Bounds on the pair-binding energy of a sawtooth ring of 6 triangles in the attractive Hubbard model

The 12 sites have one orbital each, and the 18 bonds are 1–2–3–4–5–6, 1–6, 1–7, 1–8, 2–7, 2–9, 3–9, 3–10, 4–10, 4–11, 5–11, 5–12, 6–8 and 6–12. The Hamiltonian is H = −t Σ hᵢⱼ + Σ εᵢnᵢ + U Σ nᵢ↑nᵢ↓, where hᵢⱼ = Σσ (c†ᵢσ cⱼσ + h.c.) hops along a bond. Here t = −1 and U = −3, so energies are in units of |t|. The site energy εᵢ is 3 on sites 1, 2, 3, 4, 5 and 6, and 0 elsewhere.

E(N) is the lowest energy of this finite lattice model with N electrons and any spin. We bound Δ = E(6) + E(4) − 2E(5).

Bounds are rounded outwards (lower ones down, upper ones up). Differences and percentages come from the printed numbers.

The one-electron levels are −0.7016, −0.6458 (twice), −0.4142 (twice), 0, 1, 2.4142 (twice), 4.6458 (twice) and 5.7016, so five free electrons leave an open shell, with three in the two orbitals at −0.6458.

energy | N = 4 | N = 5 | N = 6 | second difference
free electrons | −2.6948 | −3.3406 | −3.9864 | 0.0000
least interaction energy | −6 | −6 | −9 | −3
best determinant found (upper bounds) | −7.176 | −7.845 | −10.764 | −2.250
Lanczos vector (upper bounds) | −7.238 | −7.958 | −10.830 | −2.152

The Lanczos vectors have spins 0, 1/2 and 0. To prove Δ < 0, a lower bound on E(5) must exceed the mean of its neighbours' upper bounds, −9.034. For each N we minimize ⟨H⟩ over moments for which ⟨A†B⟩ is a positive semidefinite matrix and ⟨A†(Σnᵢ − N)⟩ = 0, averaging over the 12 permutations of the sites that preserve H, and verify the dual solution in interval arithmetic. For N = 5 every multiplet has a member with total Sᶻ = ½, so that is fixed too. Rung 0 draws A and B from 1, cᵢσ, nᵢ, nᵢ↑nᵢ↓, cᵢ↑cᵢ↓ and the spins Sᵢ, and each later rung adds a family, all together with adjoints, spin-rotated images and i ↔ j.

rung | added | most moments | seconds | E(4) ≥ | E(5) ≥ | E(6) ≥ | Δ ≥ | Δ ≤
0 | – | 105 | 0.3 | −8.695 | −9.341 | −12.987 | −5.766 | 0.614
1 | nᵢ↓cᵢ↑ on the 12 sites | 147 | 0.3 | −7.493 | −8.446 | −11.104 | −2.681 | −1.176
2 | c†ⱼ↓cᵢ↑cᵢ↓ on the 18 bonds | 378 | 1.0 | −7.407 | −8.316 | −11.065 | −2.556 | −1.436
3 | nᵢcⱼ↑ on the 18 bonds | 749 | 3.1 | −7.268 | −8.105 | −10.887 | −2.239 | −1.858
4 | c†c and cc on all 66 pairs (the D, Q and G conditions) | 2010 | 106 | −7.247 | −8.034 | −10.857 | −2.188 | −2.000
5 | c†ₖ↓cᵢ↑cᵢ↓ on the 24 pairs i, k two bonds apart | 2663 | 123 | −7.245 | −8.024 | −10.849 | −2.178 | −2.020
6 | nᵢcₖ↑ on the 24 pairs i, k two bonds apart | 3437 | 131 | −7.244 | −8.014 | −10.842 | −2.170 | −2.040
7 | Sᶻᵢcⱼ↑ + S⁻ᵢcⱼ↓ on the 18 bonds | 4307 | 137 | −7.243 | −8.011 | −10.841 | −2.168 | −2.046

Rung 1 is the first to prove Δ < 0, so no chemical potential makes N = 5 the ground state. Moving one electron between two separate copies that hold 5 each lowers their total energy by 2.046 to 2.168. Rung 3 shows that the determinants' −2.250 is too low. The last brackets on the three energies are 0.005, 0.053 and 0.011 wide, which makes that on Δ 0.122 wide, or 5.7% of the trial states' |Δ|.

Rung 5 gives these bounds when it is told less about the sector. With only the mean number fixed, it admits an equal mixture of 4 and 6 electrons, so no list of operators could prove Δ < 0.

rung 5 with | E(4) ≥ | E(5) ≥ | E(6) ≥ | Δ ≥ | Δ ≤
no condition on Sᶻ | −7.245 | −9.052 | −10.849 | −2.178 | 0.036
only ⟨Σnᵢ⟩ = N | −7.245 | −9.052 | −10.850 | −2.179 | 0.036

These are some of the last rung's uncertified moments, with the symmetry-averaged trial states' in brackets.

moment | N = 4 | N = 5 | N = 6
⟨n₁⟩ | 0.034 (0.033) | 0.054 (0.054) | 0.049 (0.049)
⟨n₇⟩ | 0.633 (0.633) | 0.779 (0.779) | 0.951 (0.951)
Σ⟨nᵢ↑nᵢ↓⟩ | 1.803 (1.804) | 1.803 (1.805) | 2.711 (2.715)

Around other electron numbers, rung 4 gives:

N | E(N) ≥ | E(N) ≤ | Δ ≥ | trial Δ | Δ ≤
2 | −3.625 | −3.624 | – | – | –
3 | −4.337 | −4.322 | −2.228 | −2.218 | −2.188
4 | −7.247 | −7.238 | 2.105 | 2.196 | 2.214
5 | −8.034 | −7.958 | −2.188 | −2.152 | −2.000
6 | −10.857 | −10.830 | 1.982 | 2.167 | 2.221
7 | −11.644 | −11.535 | −2.190 | −2.148 | −1.930
8 | −14.403 | −14.388 | 1.998 | 2.149 | 2.179
9 | −15.134 | −15.092 | – | – | –